Positive kernels for the spin-½ chain with XX couplings (1/3)^(r − 1)

Each site n ∈ ℤ has a spin Sₙ of length ½ (ħ = 1), and

H = Σₙ Σᵣ J(r) (SˣₙSˣₙ₊ᵣ + SʸₙSʸₙ₊ᵣ),

with J(r) = (1/3)^(r − 1) for every r ≥ 1. Bound the ground-state energy per site, e, with no cut-off on the range.

Bounds are rounded outwards (lower ones down, upper ones up), and each term of a lower bound, such as the self-energy, is rounded down. Gaps and percentages come from the printed numbers.

For a block of ℓ adjacent spins with total spin T, let Q(ℓ) = (Tˣ)² + (Tʸ)² ≥ 0. Summed over positions, it holds each pair at distance r < ℓ with weight 2(ℓ − r), and each [(Sˣₙ)² + (Sʸₙ)²] with weight ℓ. Since J = 1, 1/3, 1/9, 1/27, 1/81, 1/243, … is convex, the numbers a(ℓ) = [J(ℓ − 1) − 2J(ℓ) + J(ℓ + 1)]/2 are positive: a(4) = 2/81, a(5) = 2/243, a(6) = 2/729, a(7) = 2/2187, …. Per site, the sum of a(ℓ)Q(ℓ) over ℓ ≥ 4 is ½G(0) [(Sˣₙ)² + (Sʸₙ)²] + Σᵣ G(r) [SˣₙSˣₙ₊ᵣ + SʸₙSʸₙ₊ᵣ], where G equals J for r ≥ 3 and continues inwards along a straight line, G(2) = 5/27, G(1) = 7/27 and G(0) = 1/3. G is called a positive kernel because this operator is nonnegative. Odd blocks have half-integer spin and Q ≥ 1/2, so it is even at least (1/2)[a(5) + a(7) + …] ≥ 0.0046.

Taking that operator out of H leaves J − G = 20/27 at r = 1 and 4/27 at r = 2, and the self-energy −(1/6) [(Sˣₙ)² + (Sʸₙ)²] = −1/12. Apart from that constant, this is the sum of the translates of

K = (10/27) (Sˣ₁Sˣ₂ + Sʸ₁Sʸ₂ + Sˣ₂Sˣ₃ + Sʸ₂Sʸ₃) + (4/27) (Sˣ₁Sˣ₃ + Sʸ₁Sʸ₃),

and so at least K's lowest level per site. The sectors of K begin at (1 − √51)/27 ≈ −0.2275 for total Sᶻ = ±½ (3 states) and 0 for ±3/2 (1). So e ≥ −0.2275 − 0.0834 + 0.0046 = −0.3063.

A matrix-product state of bond dimension 24, with blocks of over 49 spins bounded piecewise by Cauchy–Schwarz, gives e ≤ −0.2717. It has ⟨Q(4)⟩ = 0.49, ⟨Q(5)⟩ = 0.62, ⟨Q(6)⟩ = 0.58, ⟨Q(7)⟩ = 0.68 and ⟨Q(12)⟩ = 0.78. Its Σ a(ℓ)[⟨Q(ℓ)⟩ − min Q(ℓ)] over 4 ≤ ℓ ≤ 49 is 0.0151, which is 44% of the gap from −0.2717 down to −0.3063.

Using only blocks with ℓ ≥ 6 gives G(0), …, G(4) ≈ 0.0535, 0.0453, 0.0370, 0.0288, 0.02058, so J − G ≈ 0.9547, 0.2963, 0.0823, 0.0165. Sharing each remaining term unevenly among its copies on five spins gives

K = 0.2 (Sˣ₁Sˣ₂ + Sʸ₁Sʸ₂) + 0.27735 (Sˣ₂Sˣ₃ + Sʸ₂Sʸ₃) + 0.27735 (Sˣ₃Sˣ₄ + Sʸ₃Sʸ₄) + 0.2 (Sˣ₄Sˣ₅ + Sʸ₄Sʸ₅) + 0.12 (Sˣ₁Sˣ₃ + Sʸ₁Sʸ₃) + 0.0563 (Sˣ₂Sˣ₄ + Sʸ₂Sʸ₄) + 0.12 (Sˣ₃Sˣ₅ + Sʸ₃Sʸ₅) + 0.04115 (Sˣ₁Sˣ₄ + Sʸ₁Sʸ₄) + 0.04115 (Sˣ₂Sˣ₅ + Sʸ₂Sʸ₅) + 0.0165 (Sˣ₁Sˣ₅ + Sʸ₁Sʸ₅).

The sectors of K begin at −0.27294 for total Sᶻ = ±½, −0.185 for ±3/2 and 0 for ±5/2. So e ≥ −0.2730 − 0.0134 (self-energy) + 0.0005 (odd blocks) − 0.0001 (rounding of the couplings) = −0.286.

Below, couplings that fit in a cluster are bounded by minimizing over density matrices with equal left and right marginals. The longer ones are each set to their least value, −0.5 J(r), or absorbed in a kernel that equals J at those distances. It is the straight line, or an optimized one that may hold any squares of weighted sums of 25 adjacent spins and reweight the odd blocks. A gap is the distance to −0.2717 as a fraction of |e| ≈ 0.2717.

spins | ΣJ beyond the cluster | bond by bond | gap | straight line | gap | optimized | gap | its time
3 | 0.17 | −0.364 | 34% | −0.3062 | 13% | −0.305 | 12% | 0.1 s
4 | 0.056 | −0.347 | 28% | −0.306 | 13% | −0.305 | 12% | 0.1 s
5 | 0.019 | −0.29201 | 7.5% | −0.286 | 5.3% | −0.286 | 5.3% | 0.1 s
6 | 0.0062 | −0.290 | 6.7% | −0.286 | 5.3% | −0.286 | 5.3% | 0.2 s
7 | 0.0021 | −0.27971 | 2.9% | −0.2791 | 2.7% | −0.2790 | 2.7% | 0.4 s
8 | 0.00069 | −0.2795 | 2.9% | −0.2790 | 2.7% | −0.2790 | 2.7% | 4 s

Altogether −0.2790 ≤ e ≤ −0.2717. The lower bound comes from the table's optimized entry for eight spins, by a separate certificate that is not printed. On eight spins the treatment of the far bonds hardly matters. The kernels there, and the uncertified means of SˣₙSˣₙ₊ᵣ + SʸₙSʸₙ₊ᵣ, are:

r | J | straight-line G | optimized G | mean with the optimized G | in the trial state
0 | – | 0.00290 | 0.00339 | – | –
1 | 1.0 | 0.00259 | 0.00293 | −0.320 | −0.311
2 | 0.33 | 0.00229 | 0.00265 | 0.161 | 0.151
3 | 0.11 | 0.00198 | 0.00225 | −0.148 | −0.122
4 | 0.037 | 0.00168 | 0.00191 | 0.129 | 0.095
5 | 0.012 | 0.00137 | 0.00156 | −0.148 | −0.083
6 | 0.0041 | 0.00107 | 0.00119 | 0.161 | 0.071
7 | 0.0014 | 0.00076 | 0.00086 | −0.320 | −0.065